Bounds on ground-state correlations in the Hubbard model on the zigzag ladder at n = 5/6

Spin-½ electrons move on an infinite one-dimensional lattice. The bonds are of two types:
  α (first neighbours): j–(j+1), with t = 1
  β (second neighbours): j–(j+2), with t = −1
Each site has four bonds.

  H = −Σ_bonds t T_ij + Σ_sites U d_i,

with T_ij = Σ_σ (c†_iσ c_jσ + h.c.), n_i = n_i↑ + n_i↓ and d_i = n_i↑ n_i↓. Here U = 6. There are n = 5/6 electrons per site, and e is the ground-state energy per site. What can be proved about ⟨d_0⟩ and ⟨T_02⟩ and about other local means, in any ground state averaged over the translations and point symmetries of H?

Bounds and proved ranges are rounded outwards (lower ends down, upper ends up), and a tiny safety margin can shift even round values. Percentages and ratios come from the printed numbers.

Averaging also over spin rotations changes none of the means bounded here. The state's expectation values (moments) have the given density, and obey four more kinds of constraint. Minimizing and maximizing a mean over all symmetric moments that do so is a semidefinite program, whose dual certifies the range.

Positivity: ⟨O†O⟩ ≥ 0 for every O on one bond, and for all linear combinations of the following. Operators are taken from windows: those of radius 0 to 2, counted in bonds, around the site 0 hold 1, 5 and 9 sites. The largest supplies c_i; b_i. That of radius 1 supplies S_i; {n_i, n_i²}; c_i c_i; c†_i c_j; c_i c_j; ñ_i c_j; S_i c_j; c†_i c_j c_j; S_i S_j; S_i c_l; ñ_i c_l. Here a pair i, j is a bond; l is two bonds from i; ñ_i = n_i − 1; b_iσ = (2n_i,−σ − 1)c_iσ; S is the spin. Adjoints and all spin components are included. Positivity is also imposed for all O on the sites 0 1 2 3. These involve 729 moments and give e ≥ −1.001.

Energy: a ground state lies below every trial state. Uncorrelated sites, filled at random so as to minimize just the on-site terms, have energy 0. A Hartree–Fock state in a quadrupled cell (local spins up to 0.34, hardly any net spin) gives e ≤ −0.686. Matrix-product states of bond dimension 16, 40 and 100 give e ≤ −0.835, −0.867 and −0.875. So the moments' energy is held below −0.875.

Stationarity: ⟨[H, O]⟩ = 0 for every number-conserving O. A search among O of low degree gave twelve independent equations with no new moments, raising the bound to −1.000. Examples follow. We write P_ij = c†_i↑ c†_i↓ c_j↓ c_j↑ + h.c., X_ij = Σ_σ (c†_iσ c_jσ + h.c.) n_i,−σ, Y_ij = Σ_σ (c†_iσ c_jσ + h.c.)(n_i,−σ − n_j,−σ)², S_ij = ½ c†_i σ c_j + h.c. (σ being the Pauli matrices) and R_kij = c†_k↑ c†_k↓ (c_i↓ c_j↑ + c_j↓ c_i↑) + h.c.
O = Σ_σ n_i,−σ c†_iσ c_jσ − h.c., with i = 4, j = 2, gives after merging equivalent terms
  −4⟨d_2⟩ + ⟨X_23⟩ + ⟨n_2 n_4⟩ − 4⟨S_2·S_4⟩ − 2⟨P_24⟩ + 3⟨Y_24⟩ + ⟨X_14⟩ − ⟨X_04⟩ − 0.5⟨n_2 T_34⟩ + 2⟨S_2·S_34⟩ + ⟨R_234⟩ − 0.5⟨n_4 T_25⟩ + 2⟨S_4·S_25⟩ + ⟨R_425⟩ + 0.5⟨n_4 T_26⟩ − 2⟨S_4·S_26⟩ − ⟨R_426⟩ = 0.
Without stationarity, the moments found at the lowest and highest ⟨d_0⟩ make it 1.46 and −1.19.
O = Σ_σ n_i,−σ c†_iσ c_jσ − h.c., with i = 3, j = 2, gives after merging equivalent terms
  4⟨d_2⟩ − ⟨n_2 n_3⟩ + 4⟨S_2·S_3⟩ + 2⟨P_23⟩ − ⟨X_23⟩ + 3⟨Y_23⟩ + ⟨X_13⟩ − ⟨X_03⟩ + 0.5⟨n_1 T_23⟩ − 0.5⟨n_2 T_13⟩ − 2⟨S_1·S_23⟩ + 2⟨S_2·S_13⟩ − ⟨R_123⟩ + ⟨R_213⟩ + 0.5⟨n_3 T_25⟩ − 2⟨S_3·S_25⟩ − ⟨R_325⟩ = 0.
Without stationarity, the moments found at the lowest and highest ⟨d_0⟩ make it −0.49 and 0.36.

Stability: the state is a ground state of H − μN for some chemical potential μ, so ⟨O†[H − μN, O]⟩ ≥ 0. This is imposed for linear combinations of one-site operators from the window of radius 1. Since μ is unknown, they have to conserve N. For Hermitian O it is the sum rule ⟨[O, [H, O]]⟩ ≥ 0:
  O = d_0 gives 2⟨X_01⟩ − 2⟨X_02⟩ ≥ 0;
  O = n_0 gives 2⟨T_01⟩ − 2⟨T_02⟩ ≥ 0.

The table has the proved ranges as constraints are added, and then as some are weakened again.
constraints | ⟨d_0⟩ | ⟨T_02⟩ | seconds
single bonds and energy | 0.000 to 0.322 | −1.667 to 0.126 | <0.1
positivity and energy | 0.007 to 0.099 | −1.131 to −0.406 | 7
+ stationarity | 0.019 to 0.084 | −1.042 to −0.429 | 7
+ stability | 0.019 to 0.084 | −1.042 to −0.429 | 7
all four, with the mean-field ceiling −0.686 | 0.004 to 0.121 | −1.095 to −0.113 | 7
no energy ceiling | 0.000 to 0.417 | −1.103 to 0.284 | 6
no energy ceiling and no stability | 0.000 to 0.417 | −1.103 to 1.106 | 6
For ⟨d_0⟩, stationarity narrows the range by 29%. With no ceiling it is 6.4 times as wide. For ⟨T_02⟩, stationarity narrows the range by 15%. With no ceiling it is 2.3 times as wide, and there stability cuts 37% of the range.

With all constraints, the proved ranges are these, beside uncertified values.
mean | bonds apart | proved range | best trial state | mean field
⟨d_0⟩ | 0 | 0.019 to 0.084 | 0.044 | 0.060
⟨T_02⟩ | 1 | −1.042 to −0.429 | −0.726 | −0.564
⟨T_01⟩ | 1 | 0.174 to 0.679 | 0.415 | 0.480
⟨T_03⟩ | 2 | −0.738 to 0.116 | −0.331 | −0.295
⟨T_04⟩ | 2 | −0.338 to 0.613 | 0.134 | 0.138
⟨S_0·S_2⟩ | 1 | −0.328 to 0.055 | −0.207 | −0.140
⟨S_0·S_1⟩ | 1 | −0.190 to 0.102 | 0.008 | −0.016
⟨S_0·S_4⟩ | 2 | −0.464 to 0.168 | 0.026 | 0.112
⟨S_0·S_3⟩ | 2 | −0.402 to 0.123 | −0.098 | −0.008
⟨n_0 n_1⟩ | 1 | 0.601 to 0.738 | 0.662 | 0.644
⟨n_0 n_2⟩ | 1 | 0.562 to 0.709 | 0.646 | 0.641
⟨n_0 n_4⟩ | 2 | 0.545 to 0.825 | 0.688 | 0.691
⟨n_0 n_3⟩ | 2 | 0.578 to 0.788 | 0.683 | 0.683
⟨P_02⟩ | 1 | −0.013 to 0.095 | 0.036 | 0.045
⟨P_01⟩ | 1 | −0.040 to 0.052 | 0.006 | 0.008
⟨P_04⟩ | 2 | −0.121 to 0.126 | −0.00008 | 0.003

The sign of the spin correlation is left open for ⟨S_0·S_2⟩, ⟨S_0·S_1⟩, ⟨S_0·S_4⟩ and ⟨S_0·S_3⟩. The ranges exclude none of the mean-field values. The energy itself is known to 14% of the 0.875 gained over the uncorrelated sites: −1.000 ≤ e ≤ −0.875.